A correlation in the attractive lattice gas on the square lattice

The infinite square lattice has a site at each integer (x,y). Bonds join sites that differ by (1,0) or (0,1). Each site holds n = 0 or 1 particles. The Boltzmann weight has a factor 2^(nᵢnⱼ) for each bond and (1/6)^nᵢ for each site. Bound ⟨nᵢnⱼ⟩ on sites (0,0) and (1,0), averaged over the lattice's symmetries, in any periodic Gibbs state.

Bounds are rounded outwards (lower ones down, upper ones up), and the gaps between them come from the printed numbers.

Averaging over lattice symmetries keeps a state Gibbs. In a Gibbs state any finite set of free sites has Boltzmann probabilities given its boundary (the Dobrushin–Lanford–Ruelle equations), but the boundary's distribution is unknown. So any quantity's average lies between its least and greatest conditional mean, and terms that average to zero by symmetry may be added to it first. The tables give these conditional means, with one boundary state for each distinct row of means, and in each ⟨X⟩ is the wanted average.

Let site 0 = (0,0) be free, with the boundary 1 = (1,0), 2 = (−1,0), 3 = (0,1), 4 = (0,−1). Take X = (n₀n₁ + n₀n₂ + n₀n₃ + n₀n₄)/4, Y = n₀ and V = (n₁ + n₂ + n₃ + n₄)/4. By symmetry ⟨Y⟩ = ⟨V⟩.
boundary | odds 0:1 | X | Y | V | X + (1/2)(Y − V) | X + (7/4)(Y − V)
0000 | 6:1 | 0 | 1/7 | 0 | 0.071 | 1/4
0001 | 3:1 | 1/16 | 1/4 | 1/4 | 1/16 | 0.063
0011 | 3:2 | 1/5 | 2/5 | 1/2 | 0.150 | 0.025
0111 | 3:4 | 3/7 | 4/7 | 3/4 | 0.339 | 0.116
1111 | 3:8 | 8/11 | 8/11 | 1 | 0.591 | 1/4
X + (1/2)(Y − V) is least at 0001, so ⟨X⟩ ≥ 1/16. X + (7/4)(Y − V) is greatest at 0000 and 1111, so ⟨X⟩ ≤ 1/4.

Let sites 0 = (0,0) and 1 = (0,1) be free, with the boundary 2 = (1,0), 3 = (−1,0), 4 = (0,−1), 5 = (1,1), 6 = (−1,1), 7 = (0,2). Take X = n₀n₁, Y = (n₀ + n₁)/2, V = (n₂ + n₃ + n₄ + n₅ + n₆ + n₇)/6 and W = (n₀n₂ + n₀n₃ + n₀n₄ + n₁n₅ + n₁n₆ + n₁n₇ + n₂n₅ + n₃n₆)/8. By symmetry ⟨Y⟩ = ⟨V⟩ and ⟨X⟩ = ⟨W⟩.
boundary | odds 00:01:10:11 | X | Y | V | W | X + (1/2)(Y − V) | X + (17/25)(Y − V) + (11/27)(X − W)
000000 | 18:3:3:1 | 1/25 | 4/25 | 0 | 0 | 0.120 | 0.1651
000001 | 18:6:3:2 | 2/29 | 13/58 | 1/6 | 1/29 | 0.098 | 0.122
000011 | 18:12:3:4 | 4/37 | 23/74 | 1/3 | 4/37 | 43/444 | 0.093
000111 | 18:24:3:8 | 8/53 | 43/106 | 1/2 | 12/53 | 0.104 | 0.056
001001 | 9:3:3:2 | 2/17 | 5/17 | 1/3 | 5/68 | 0.098 | 0.109
001011 | 9:6:3:4 | 2/11 | 17/44 | 1/2 | 27/176 | 0.125 | 0.116
001111 | 9:12:3:8 | 1/4 | 31/64 | 2/3 | 71/256 | 0.159 | 0.115
010010 | 9:3:3:2 | 2/17 | 5/17 | 1/3 | 27/136 | 0.098 | 0.058
010011 | 9:6:3:4 | 2/11 | 17/44 | 1/2 | 49/176 | 0.125 | 0.065
010111 | 9:12:3:8 | 1/4 | 31/64 | 2/3 | 103/256 | 0.159 | 0.064
011011 | 9:6:6:8 | 8/29 | 14/29 | 2/3 | 85/232 | 0.184 | 0.114
011101 | 9:6:6:8 | 8/29 | 14/29 | 2/3 | 7/29 | 0.184 | 0.165
011111 | 9:12:6:16 | 16/43 | 25/43 | 5/6 | 171/344 | 0.246 | 0.150
110110 | 9:6:6:8 | 8/29 | 14/29 | 2/3 | 57/116 | 0.184 | 0.063
110111 | 9:12:6:16 | 16/43 | 25/43 | 5/6 | 107/172 | 0.246 | 0.099
111111 | 9:12:12:32 | 32/65 | 44/65 | 1 | 197/260 | 0.331 | 0.164
X + (1/2)(Y − V) is least at 000011, so ⟨X⟩ ≥ 43/444. X + (17/25)(Y − V) + (11/27)(X − W) is greatest at 000000, so ⟨X⟩ ≤ 0.1651.

Using every such identity gives a linear program for the boundary states' probabilities. Each row below adds one set of free sites, which replaces any that it contains. Gaps are relative to |⟨nᵢnⱼ⟩|, which is 0.114 at the last row's midpoint.
region added | unknowns | ⟨nᵢnⱼ⟩ ≥ | ⟨nᵢnⱼ⟩ ≤ | gap | time
each single site | 6 | 0.062 | 0.250 | 165% | 0.01 s
(0,0), (0,1) | 24 | 0.098 | 0.143 | 39% | 0.02 s
(0,0), (1,0), (0,1) | 72 | 0.107 | 0.124 | 15% | 0.05 s
(0,0), (0,1), (0,2) | 156 | 0.109 | 0.123 | 12% | 0.2 s
(0,0), (1,0), (0,1), (1,1) | 127 | 0.109 | 0.123 | 12% | 0.1 s
(1,−1), (0,0), (1,0), (2,0), (1,1) | 94 | 0.109 | 0.123 | 12% | 0.07 s
(1,−1), (0,0), (1,0), (2,0), (0,1), (1,1) | 272 | 0.1119 | 0.1160 | 3.6% | 0.7 s
(1,−1), (2,−1), (0,0), (1,0), (2,0), (0,1), (1,1) | 288 | 0.1123 | 0.1151 | 2.5% | 2 s
(1,−1), (0,0), (1,0), (2,0), (0,1), (1,1), (2,1), (1,2) | 576 | 0.1125 | 0.1145 | 1.8% | 11 s

In row 6, the range is [0.055, 0.367] from one region and its own symmetries alone, [0.108, 0.126] with identities between single sites and [0.109, 0.123] with those between pairs. With the weight 2^(nᵢnⱼ) changed to w^(nᵢnⱼ), row 6 gives [0.030, 0.031] at w = 5/4, [0.046, 0.047] at w = 3/2, [0.706, 0.735] at w = 3 and [0.977, 0.979] at w = 5.